The lowest band of a two-dimensional electron in a reversing magnetic field

H = −∂²/∂x² + (−i∂/∂y − A(x))² + V(x) acts in the continuum plane. The field B = A′ is 2 for x < 0, 0.5 for 0 < x < 1, −2 for 1 < x < 3 and 1 for x > 3, and A(0) = 0. V is −0.5 for 1 < x < 3, and otherwise 0. Enclose E, the bottom of the spectrum.

Bounds are rounded outwards (lower ones down, upper ones up), and the least values of G and the parabolas' minima are rounded down. Gaps come from the printed numbers.

Here A = 2x, ½x, −2x + 2.5 and x − 6.5 in turn. For ψ = e^(iky)f(x), the potential for f is (A − k)² + V, with lowest level E(k). The commutator of the two velocities gives H ≥ −B + V ≥ −2. Keeping some kinetic energy, H ≥ −0.9975∂²/∂x² − 0.05B + V, a potential with steps −0.1, −0.025, −0.4 and −0.05 whose spectrum starts above −0.142.

From above, take f = −6 + 7x − x² on 1 < x < 6, and 0 elsewhere.
x | ∫f² | ∫f′² | ∫Af² | ∫A²f²
1 to 3 | 496/15 | 62/3 | −384/5 | 21148/105
3 to 6 | 711/10 | 21 | −1773/10 | 132147/280
The best k is ⟨A⟩ ≈ −2.43936, with energy 0.4000 + 6.4643 − 5.9505 − 0.1587 (the last from V), so E ≤ 0.756.

At k = −2.6, for any continuous F, expanding ∫(f′ + Ff)² ≥ 0 bounds E(k) by the least of G = F′ − F² + (A + 2.6)² + V.
x | F | G | least
below 0 | 0.42 + 0.8x | 7.3836 + 9.728x + 3.36x² | 0.342
0 to 0.5 | 0.42 − 4.48x | 2.1036 + 6.3632x − 19.8204x² | 0.330
0.5 to 1 | −0.92 − 1.8x | 4.1136 − 0.712x − 2.99x² | 0.411
1 to 1.5 | −3.84 + 1.12x | 11.8844 − 11.7984x + 2.7456x² | 0.364
1.5 to 2 | −4.5 + 1.56x | 6.82 − 6.36x + 1.5664x² | 0.365
2 to 2.5 | −4.5 + 1.56x | 6.82 − 6.36x + 1.5664x² | 0.364
2.5 to 3 | −3.6 + 1.2x | 13.75 − 11.76x + 2.56x² | 0.350
3 to 3.5 | −0.6 + 0.2x | 15.05 − 7.56x + 0.96x² | 0.350
3.5 to 4 | −1.44 + 0.44x | 13.5764 − 6.5328x + 0.8064x² | 0.347
4 to 4.5 | −1.44 + 0.44x | 13.5764 − 6.5328x + 0.8064x² | 0.345
4.5 to 5 | −0.72 + 0.28x | 14.9716 − 7.3968x + 0.9216x² | 0.348
above 5 | −4.32 + x | −2.4524 + 0.84x | 1.747
So E(−2.6) ≥ 0.330, against an uncertified estimate of 0.635.

Outside −7.5 ≤ k ≤ 4.5, |A − k| ≥ 4 for 0 ≤ x ≤ 3. Any zero of A − k then has 2.5 magnetic lengths of uniform field on each side. Cut out with Neumann ends, that oscillator starts above 0.98|B|, and the potential is higher everywhere else, so E(k) ≥ 0.98. In between, E(k) − k² is a minimum of functions linear in k, so it's concave and lies above its chords. Fine step potentials bound E(k) at each node:
k | E(k) ≥ | parabola below E back to the last node (rounded) | its minimum
−7.5 | 1.999 | – | –
−5.7 | 1.999 | k² + 13.2000k + 44.7490 | 1.189 at −6.60
−4 | 1.999 | k² + 9.7000k + 24.7990 | 1.276 at −4.85
−2.8 | 0.659 | k² + 5.6833k + 8.7323 | 0.657 at −2.84
−2.6 | 0.635 | k² + 5.2800k + 7.6030 | 0.633 at −2.64
−2.3 | 0.681 | k² + 5.0533k + 7.0137 | 0.629 at −2.53
−1.8 | 0.869 | k² + 4.4760k + 5.6858 | 0.677 at −2.24
−1 | 0.994 | k² + 2.9563k + 2.9503 | 0.765 at −1.48
−0.3 | 0.747 | k² + 0.9471k + 0.9411 | 0.716 at −0.47
0.5 | 0.999 | k² + 0.1150k + 0.6915 | 0.688 at −0.06
1.2 | 0.999 | k² − 1.7000k + 1.5990 | 0.876 at 0.85
2 | 0.999 | k² − 3.2000k + 3.3990 | 0.839 at 1.60
3.2 | 0.999 | k² − 5.2000k + 7.3990 | 0.639 at 2.60
3.8 | 0.999 | k² − 7.0000k + 13.1590 | 0.909 at 3.50
4.5 | 0.999 | k² − 8.3000k + 18.0990 | 0.876 at 4.15
The weakest stretch, −2.6 to −2.3, gives E ≥ 0.629.

Finite elements at k = −2.601 give E ≤ 0.63546. Adding nodes where the bound is weakest, with each E(k) bounded to five places:
nodes | weakest k | lower | gap/max abs(B) | seconds
2 | −1.46 | −35 | 18 | 0.9
4 | 1.75 | −6.6 | 3.6 | 2
7 | −2.33 | −0.8 | 0.72 | 2
11 | 1.25 | 0.43 | 0.10 | 4
16 | −2.64 | 0.6337 | 8.8e-4 | 5
19 | −2.60 | 0.63535 | 5.5e-5 | 7
With 19 nodes, the parabolas stay above the unrounded upper bound outside [−2.64, −2.53], so any minimizing k lies there.

At k = −2.601, ⟨x⟩ ≈ 3.38, ⟨(A − k)²⟩ ≈ 0.405 and E″ ≈ 1.1, and the regions hold 4.8e-6, 2.7e-4, 0.3445 and 0.6552 of the state (uncertified). The band dips at least 0.364 below the bulk Landau level 1.